Quantum free energy of a tilted quartic well at T = 1/2

With ħ and Boltzmann's constant 1, H = p²/2 + V on the whole line, and V = (1/2)x⁴ + 2x. Bound F = −T ln Z, where Z = tr e^(−H/T).

Bounds are rounded outwards (lower ones down, upper ones up), and the gaps between them come from the printed numbers, unless stated otherwise.

Take a Gaussian state centred at −7/9 with variances 2/9 in x and 6/5 in p. By Wick, ⟨x⁴⟩ ≈ 1.32068, so ⟨H⟩ ≈ 0.60000 + 0.66034 − 1.55556 ≈ −0.2952. The variances' product is (n + ½)² = 4/15, and that Bose occupation n gives the entropy S = (n + 1)ln(n + 1) − n ln n ≈ 0.0839. Any state has ⟨H⟩ − TS ≥ F (Gibbs–Bogoliubov), so F ≤ −0.3371.

Oscillator states |n⟩ of frequency 9/4 about −3/4 have ⟨H⟩ ≈ 0.148148n² + 2.02315n − 0.330223, whose lowest values are −0.330, 1.841, 4.309, 7.073, 10.133. By Peierls's inequality their Boltzmann factors sum to at most Z, so all those with n ≤ 39 together give F ≤ −0.3367.

From below, V = (6/5)x² + 2x − 18/25 + P with P = (1/2)(x² − 6/5)² ≥ 0. Dropping P lowers every level, and leaves a harmonic well with floor −233/150 at −5/6 and ω² = 12/5. The floor plus T ln(2 sinh(ω/2T)), about −1.55333 + 0.75151, gives F ≥ −0.8019.

Golden–Thompson, tr e^(A+B) ≤ tr e^A e^B, puts F above its classical value: Z ≤ √(T/2π) ∫e^(−V/T). The first factor is 0.2821, and interval arithmetic puts the integral at most 15.37, so F ≥ −0.7335. Keeping ω²(x + 4/5)²/2 with the kinetic energy, for ω = 9/5, Mehler's kernel gives Z ≤ √(ω/(2π sinh(ω/T))) ∫exp((κ(x + 4/5)² − V)/T) with κ = ω²/2 − Tω tanh(ω/2T) ≈ 0.7679. The first factor is 0.12517, and with κ unrounded the integral is at most 20.24448, so F ≥ −0.4649.

Jensen's inequality for paths about their centroid (Feynman–Hibbs) smears V with variance 1/(12T) = 1/6 into (1/2)x⁴ + (1/2)x² + 2x + 1/24. The same formula then bounds Z from below, with an integral of at least 6.469, so F ≤ −0.3007. Binding paths to their centroid with frequency ω = 7/3 (Feynman–Kleinert) cuts the variance to v = (T/ω²)(u coth u − 1) ≈ 0.126517, where u = ω/2T, and adds T ln(sinh u/u) − ω²v/2 ≈ 0.04731. The potential is then about 0.5x⁴ + 0.3796x² + 2x + 0.07132. Unrounded, it gives an integral of at least 7.191, so F ≤ −0.3536.

Another split, picked for its gap in a larger basis, is V = (5/2)x² + 2x − 25/8 + P with P = (1/2)(x² − 5/2)². Now keep P, and let Π project on the harmonic well's lowest states. The levels of ΠHΠ bound F from above. Replacing P by the smaller PΠ(ΠPΠ)⁻¹ΠP (Bazley–Fox) bounds it from below, and changes only finitely many harmonic levels, so the rest sum exactly. Gaps are relative to the estimated mean energy above V's minimum, Δ ≈ 1.18.
states | F ≥ | F ≤ | gap/Δ | time
2 | −0.403 | −0.269 | 11% | <0.01 s
4 | −0.369 | −0.358 | 0.93% | <0.01 s
6 | −0.36635 | −0.36588 | 0.040% | <0.01 s
8 | −0.36630 | −0.36616 | 0.012% | <0.01 s
12 | −0.3662860 | −0.3662850 | 8.5×10⁻⁵% | <0.01 s
With 8 states the first levels lie in [−0.3568, −0.3566], [1.6274, 1.6285], [3.553, 3.557], [5.68, 5.70], [8.00, 8.07]. With the first split, 12 states would leave an unrounded gap of 0.0021% of Δ.

These are the bounds on F over a range of temperatures, with each simple method's parameters chosen anew.
T | harmonic: F ≥ | classical: F ≥ | Mehler: F ≥ | 12 states | Gaussian: F ≤ | Peierls: F ≤ | Hibbs: F ≤ | Kleinert: F ≤
2 | −1.990 | −1.387 | −1.310 | [−1.275, −1.274] | −1.138 | −1.154 | −1.271 | −1.273
1 | −1.022 | −0.709 | −0.567 | [−0.506, −0.505] | −0.447 | −0.447 | −0.492 | −0.500
1/2 | −0.802 | −0.734 | −0.465 | [−0.367, −0.366] | −0.337 | −0.336 | −0.300 | −0.353
1/4 | −0.775 | −0.937 | −0.521 | [−0.357, −0.356] | −0.332 | −0.332 | −0.084 | −0.336
1/8 | −0.773 | −1.130 | −0.600 | [−0.357, −0.356] | −0.332 | −0.332 | 0.556 | −0.333